Ground state of 6 particles with the Riesz repulsion 1/r² on an open cylinder

6 identical classical particles lie on the cylinder ρ = 1, 0 ≤ z ≤ 4 (ρ is the distance from the z axis). Each of the 15 pairs adds v = 1/r², with r the straight-line distance. Enclose the lowest energy E₀ over all configurations.

Bounds, including the cost of any other n, are rounded outwards (lower ones down, upper ones up) after allowing for numerical error, which can move even a round value. Gaps come from the printed bounds, and shares of the gap are rounded so that they add up.

The tangent in r² at r = 3.46 gives v ≥ 0.16706 − 0.0069775r² (rounded outwards). All points lie in a ball of squared radius 5, so Σ_pairs r² ≤ 180, and E₀ ≥ 1.24. A regular 6-gon at ρ = 1 has the distances 1, 1.732, 2. Unrounded, they give v = 1.000, 0.3333, 0.2500, so E₀ ≤ 8.76.

The best of 600 numerical descents (point group C2h), with its particles grouped by place on the meridian, and with distances and energies from the unrounded positions:
particles | ρ | z | azimuths φ (°) | nearest r | Σv within
2 | 1 | 0 | 0 168 | 1.988 | 0.252914
1 | 1 | 1.772 | 264 | 2.051 | 0
1 | 1 | 2.228 | 84 | 2.051 | 0
2 | 1 | 4 | 180 348 | 1.988 | 0.252914
Pairs between rows add 0.373424 (1 with 2), 0.296392 (1 with 3), 0.224641 (1 with 4), 0.237680 (2 with 3), 0.296392 (2 with 4), 0.373424 (3 with 4). The total, verified and rounded up, gives E₀ ≤ 2.30779.

Let K(x, x′) = Σ_m K_m(s, s′) cos m(φ − φ′), s being the place on the meridian. If each K_m is a positive semidefinite form in a few functions of s, then Σ_ij K, with i = j included, is a sum of squares. Subtracting it and sharing the one-body terms among the pairs gives E₀ ≥ 15 min [v − 2K(x, x′) + W(x) + W(x′)] with W = −K(x, x)/5. With functions adapted to the trial configuration above, a semidefinite program picks K at sampled positions, and the minimum is then bounded rigorously on small cells that cover all positions. Its dual, the relaxed optimum, is a pair distribution that no configuration need have. The table gives its (uncertified) particle count and mean z in zones cut midway between the rows above, omitting zones with under 0.01 and merging neighbours whose means nearly coincide. Gaps are relative to 6a|v′(a)| = 3.03, with a = 1.99 the median nearest distance.
functions for m = 0, 1, … | relaxed optimum | lower bound | gap | seconds
3 1 | 2.44 at ≈0, 0.56 at 1.5, 0.56 at 2.48, 2.44 at 4 | 1.947 | 12% | 5.5
4 2 1 | 2.49 at ≈0, 0.51 at 1.53, 0.5 at 2.47, 2.5 at 4 | 2.147 | 5.3% | 4.8
5 4 3 | 2.24 at ≈0, 1.52 at 2, 2.24 at 4 | 2.2809 | 0.89% | 5.5
7 6 5 3 1 | 2.25 at ≈0, 1.5 at 2, 2.25 at 4 | 2.2817 | 0.86% | 6.5
10 8 8 7 5 4 | 2.23 at ≈0, 1.54 at 2, 2.23 at 4 | 2.28525 | 0.74% | 6.7

Of the best kernel's gap of 0.02254 (with shares from unrounded values), 74% is the trial's Σ_ij K, led by m = 0 (60%) and m = 4 (13%). Passing from sampled positions to whole cells loses 1%, and the rest is pairs above the minimum.

The number n of particles with 0.875 < z < 3.125 is 2 in the trial and 1.54 in the best kernel's relaxed optimum. Once n is fixed, pairs with two, one or no particles there can have separate minima. For n = 2 a new kernel gives 1 × 0.18327833 + 8 × 0.16345978 + 6 × 0.13607772 ≥ 2.30742. One more kernel is made for n = 0 to 1 together and one for n = 3 to 6 together (23 s in all), and each n takes the best bound from any kernel, the earlier ones included:
n | E, at least
0 | 2.35627
1 | 2.31438
2 | 2.30742
3 | 2.48282
4 | 2.66005
5 to 6 | 2.80066
Every ground state thus has n = 2, and any other n costs at least 0.0065 more. In all, 2.30742 ≤ E₀ ≤ 2.30779, a gap of 0.012% against the tangent's 35%.